A parabolic quantum dot with Rashba coupling in a magnetic field

An electron in the continuum plane has H = ½π² + 4.5r² + (σ_xπ_y − σ_yπ_x), with π = p + 1.25(−y, x) for a field B = 2.5, Pauli matrices σ and ħ = m = e = 1. Enclose E, the second level with J = L_z + σ_z/2 = −1/2.

Bounds, including intermediate ones, are rounded outwards (lower ones down, upper ones up). Relative gaps and percentages come from the printed numbers.

The Fock–Darwin frequencies are Ω = √(9 + 1.5625) = 3.25 and Ω ± B/2 = 4.5 and 2. With n₊ and n₋ circular quanta, L_z = n₊ − n₋ and the energy is 3.25 + 4.5n₊ + 2n₋. The coupling raises n₊ while turning ↑ to ↓, with the squared element (1·4.5)²(n₊ + 1)/3.25 = (81/13)(n₊ + 1), and raises n₋ while turning ↓ to ↑, with (16/13)(n₋ + 1). The sector is a chain with energies aᵢ and bonds bᵢ from i to i + 1:
i | n₊, n₋, spin | aᵢ | bᵢ²
0 | 0, 0, ↓ | 3.25 | 16/13
1 | 0, 1, ↑ | 5.25 | 81/13
2 | 1, 1, ↓ | 9.75 | 32/13
3 | 1, 2, ↑ | 11.75 | 162/13
4 | 2, 2, ↓ | 16.25 | 48/13
5 | 2, 3, ↑ | 18.25 | 243/13
6 | 3, 3, ↓ | 22.75 | 64/13
7 | 3, 4, ↑ | 24.75 | 324/13

Cutting the chain gives upper bounds. For lower bounds, Cauchy–Schwarz trades each bond b of the tail for shifts −w and −b²/w of its two sites. If the tail then stays above ε, there are at most as many levels below ε as negative pivots dᵢ = aᵢ − ε − bᵢ²/dᵢ₊₁.

Keep 3 sites, with w alternating between 0.43 and 1.2 from b₂ on. Site 3 becomes 11.75 − 1.2 − (32/13)/0.43 ≥ 4.825, and site 4 becomes 16.25 − 0.43 − (162/13)/1.2 ≥ 5.435. Every two sites these rise by 3.6 and 1.3. At ε = 4.726:
  d₂ = 5.024 − 0.43 ≈ 4.594
  d₁ = 0.524 − (81/13)/4.594 ≈ −0.8323
  d₀ = −1.476 + (16/13)/0.8323 ≈ 0.0028
With one negative pivot, E ≥ 4.726. The plain cut at ε = 4.792 has
  d₂ = 4.958
  d₁ = 0.458 − (81/13)/4.958 ≈ −0.79871
  d₀ = −1.542 + (16/13)/0.79871 ≈ −0.0011
With two negative pivots, E ≤ 4.792.

Keep 6 sites, with w alternating between 1.1 and 0.27 from b₅ on. Site 6 becomes 22.75 − 0.27 − (243/13)/1.1 ≥ 5.486993, and site 7 becomes 24.75 − 1.1 − (64/13)/0.27 ≥ 5.416381. Every two sites these rise by 0.84 and 1.9. At ε = 4.728992:
  d₅ = 13.521008 − 1.1 ≈ 12.421008
  d₄ = 11.521008 − (48/13)/12.421008 ≈ 11.22374487
  d₃ = 7.021008 − (162/13)/11.22374487 ≈ 5.910724525
  d₂ = 5.021008 − (32/13)/5.910724525 ≈ 4.604555084
  d₁ = 0.521008 − (81/13)/4.604555084 ≈ −0.832167088
  d₀ = −1.478992 + (16/13)/0.832167088 ≈ 0.00000092
With one negative pivot, E ≥ 4.728992. The plain cut at ε = 4.729019 has
  d₅ = 13.520981
  d₄ = 11.520981 − (48/13)/13.52 ≈ 11.2479
  d₃ = 7.020981 − (162/13)/11.2479 ≈ 5.913082
  d₂ = 5.020981 − (32/13)/5.913082 ≈ 4.60469412
  d₁ = 0.520981 − (81/13)/4.60469412 ≈ −0.83215323
  d₀ = −1.479019 + (16/13)/0.83215323 ≈ −0.0000015
With two negative pivots, E ≤ 4.729019.

In exact arithmetic, with gaps relative to the oscillator energy 3.25:
sites | first w | lower | upper | relative gap | seconds
2 | 1.4 | 4.6 | 5.8 | 0.37 | 0.04
3 | 0.43 | 4.726 | 4.792 | 0.020 | 0.04
4 | 1.2 | 4.727 | 4.740 | 0.0040 | 0.04
5 | 0.3 | 4.72898 | 4.72931 | 1.0e-4 | 0.04
6 | 1.1 | 4.728992 | 4.729019 | 8.3e-6 | 0.04
8 | 1.1 | 4.728993510 | 4.728993533 | 7.1e-9 | 0.04

The eigenstate's weights on sites 0 to 5 are about 0.29939, 0.53210, 0.15637, 0.01102, 0.00109 and 2.6e-5 (uncertified). They give ⟨σ_z⟩ ≈ 0.086. Second-order perturbation theory from site 1 gives 5.25 + (16/13)/2 − (81/13)/4.5 ≈ 4.481, which is below the best lower bound by 7.6% of 3.25.

The lowest level at six values of J:
J | without the coupling | lower | upper
3/2 | 7.75 | 5.77260 | 5.77261
1/2 | 3.25 | 2.10791 | 2.10792
−1/2 | 3.25 | 2.56059 | 2.56060
−3/2 | 5.25 | 4.14806 | 4.14807
−5/2 | 7.25 | 5.82147 | 5.82148
−7/2 | 9.25 | 7.54207 | 7.54208
Of these, J = 1/2 is the lowest. Any other J has n₊ ≥ 2 or n₋ ≥ 4, so its quanta carry at least 8. Completing squares with a share 0.4 of that energy absorbs the coupling, and leaves at least 3.25 + 0.6·8 + min(−(18/13)/0.4, −(8/13)/0.4) ≥ 4.588, so J = 1/2 is the ground state.